A quantum dot of 14 unit cubes in two layers

Layer 1:
· A B ·
· C D E
F G H ·

Layer 2:
· I J ·
· K L M
· · N ·

Layers are stacked along z, with x to the right and y up the page. Bound the lowest eigenvalue λ of the continuum −∇² in the union of A to N, with ψ = 0 on its surface. How is the kinetic energy shared between the directions?

Bounds, including the ranges in percent, are rounded outwards (lower ones down, upper ones up). Gaps and those ranges come from the printed bounds.

Enlarging the dot lowers λ, so the enclosing 4×3×2 box gives λ ≥ π²(1/16 + 1/9 + 1/4) ≥ 4.180. The ball of the same volume 14, with a radius just under 1.4952, lies lower too (Faber–Krahn), so λ ≥ π²/1.4952² ≥ 4.414. Along a wall-to-wall chord of length ℓ, the kinetic energy is at least π²/ℓ² per unit probability. Summed over the axis-parallel chords through a point, 1/ℓ² is 1/9 + 1/9 + 1/4 = 17/36 in C, D, H and L; 1/9 + 1/4 + 1/4 = 11/18 in A, B, J and K; 1/4 + 1/4 + 1/4 = 3/4 in I; 1/9 + 1/9 + 1 = 11/9 in G; 1/9 + 1/4 + 1 = 49/36 in E, M and N; 1/9 + 1 + 1 = 19/9 in F. So λ ≥ 17π²/36 ≥ 4.660.

A plane section, which costs at least its own lowest level (certified separately), can replace two of the chords. Each cube then pays for its section and for the chord normal to it.

normal | sections and their lower bounds | a cheapest cube | λ ≥
x | BDHJLN 3.56; ACGIK 4.69; EM 12.33; F 19.73 | D: 3.56 + π²/9 | 4.65
y | CDEKLM 3.56; ABIJ 4.93; FGHN 9.35 | C: 3.56 + π²/9 | 4.65
z | ABCDEFGH 3.20; IJKLMN 4.31 | A: 3.20 + π²/4 | 5.66

The inscribed 2×2×2 box ABCDIJKL gives λ ≤ 3π²/4 ≤ 7.403. A better trial state mixes the normalized ground states of four boxes, each extended by zero: u₁ on ABCDIJKL (2×2×2, level 7.403), u₂ on ABCDGH (2×3×1, level 13.44), u₃ on BDHJLN (1×3×2, level 13.44) and u₄ on CDEKLM (3×1×2, level 13.44). Where they overlap, (∫uᵢuⱼ, ∫∇uᵢ·∇uⱼ) is (0.486, 2.94) for u₁u₂, u₁u₃ and u₁u₄; (0.360, 2.18) for u₂u₃; (0.348, 1.63) for u₂u₄; (0.512, 2.40) for u₃u₄. These are rounded to the safe side, and ψ = 20u₁ + 2u₂ + 3u₃ + 3u₄ has ∫ψ² ≥ 595.232 and ∫|∇ψ|² ≤ 4286.6, so λ ≤ 7.202.

Hersch's method gives each shared face its own number p, and adds p∫ψ² over that face to the energy on one side and −p∫ψ² on the other, which changes nothing in total. Each cube then separates into intervals with these Robin coefficients at their ends (∞ at walls), and λ is at least the lowest cube's level. The table gives each interval's two coefficients and its ground state, with rounded constants and coordinates measured within the cube, and adds up the exact levels, each rounded down.

cube | x ends: ground state | y | z | level ≥
A | (∞, −0.3): sin(1.35x) | (−0.2, ∞): sin(1.43(1−y)) | (∞, 0): sin(πz/2) | 1.82 + 2.05 + 2.46 = 6.33
B | (0.3, ∞): sin(1.74(1−x)) | (−0.7, ∞): sin(0.921(1−y)) | (∞, 0): sin(πz/2) | 3.03 + 0.84 + 2.46 = 6.33
C | (∞, −0.3): sin(1.35x) | (1.7, 0.2): cos(1.15y − 0.98) | (∞, 0.3): sin(1.74z) | 1.82 + 1.31 + 3.03 = 6.16
D | (0.3, 2.5): sin(1.31(1−x) + 0.48) | (1.6, 0.7): cos(1.35y − 0.87) | (∞, 0.1): sin(1.63z) | 1.72 + 1.81 + 2.66 = 6.19
E | (−2.5, ∞): sinh(2.46(1−x)) | (∞, ∞): sin(πy) | (∞, 0): sin(πz/2) | −6.08 + 9.86 + 2.46 = 6.24
F | (∞, −3.6): sinh(3.59x) | (∞, ∞): sin(πy) | (∞, ∞): sin(πz) | −12.93 + 9.86 + 9.86 = 6.79
G | (3.6, −1.2): sinh(1.05x + 0.30) | (∞, −1.7): sinh(1.55y) | (∞, ∞): sin(πz) | −1.10 − 2.42 + 9.86 = 6.34
H | (1.2, ∞): sin(2.09(1−x)) | (∞, −1.6): sinh(1.43y) | (∞, 0.8): sin(1.96z) | 4.37 − 2.04 + 3.83 = 6.16
I | (∞, −0.2): sin(1.43x) | (−0.3, ∞): sin(1.35(1−y)) | (0, ∞): cos(πz/2) | 2.05 + 1.82 + 2.46 = 6.33
J | (0.2, ∞): sin(1.69(1−x)) | (−0.6, ∞): sin(1.05(1−y)) | (0, ∞): cos(πz/2) | 2.85 + 1.10 + 2.46 = 6.41
K | (∞, −0.5): sin(1.17x) | (∞, 0.3): sin(1.74y) | (−0.3, ∞): sin(1.35(1−z)) | 1.35 + 3.03 + 1.82 = 6.20
L | (0.5, 2.5): sin(1.40(1−x) + 0.51) | (2.1, 0.6): sin(1.39y + 0.59) | (−0.1, ∞): sin(1.50(1−z)) | 1.96 + 1.93 + 2.26 = 6.15
M | (−2.5, ∞): sinh(2.46(1−x)) | (∞, ∞): sin(πy) | (0, ∞): cos(πz/2) | −6.08 + 9.86 + 2.46 = 6.24
N | (∞, ∞): sin(πx) | (∞, −2.1): sinh(2.03y) | (−0.8, ∞): sin(0.759(1−z)) | 9.86 − 4.12 + 0.57 = 6.31

Hence λ ≥ 6.15, set by L, which beats the planes' 5.66. Subdividing tightens this. Each row below uses the optimal p on its grid for the lower bound, and Rayleigh–Ritz with piecewise triquadratic functions for the upper one. Graded parts grow as 1:3:5 from both ends.

parts per side | numbers p | functions | lower | upper | gap/upper | time
1 | 21 | 45 | 6.25 | 6.71 | 6.9% | 8 ms
2 equal | 252 | 595 | 6.34 | 6.62 | 4.2% | 30 ms
4 equal | 2352 | 5895 | 6.45 | 6.60 | 2.3% | 0.4 s
4 graded | 2352 | 5895 | 6.491 | 6.582 | 1.4% | 0.5 s
6 graded | 8316 | 21275 | 6.529 | 6.577 | 0.73% | 5.6 s

Let T be the ground state's kinetic energy along one axis. Multiplying that term by t is the same as dividing lengths along the axis by √t, and the new level is at most 6.577 + (t − 1)T.

axis | t | lower | upper | hence
x | 0.64 | 5.711 | 5.787 | T ≤ 2.41
x | 1.44 | 7.36 | 7.49 | T ≥ 1.77
y | 0.64 | 5.787 | 5.862 | T ≤ 2.20
y | 1.44 | 7.25 | 7.37 | T ≥ 1.52
z | 0.64 | 5.547 | 5.638 | T ≤ 2.87
z | 1.44 | 7.614 | 7.705 | T ≥ 2.35

With 6.529 ≤ λ ≤ 6.577, T is 26% to 37% of λ along x (the best trial state has 32.2%), 23% to 34% of λ along y (the best trial state has 28.6%) and 35% to 44% of λ along z (the best trial state has 39.2%).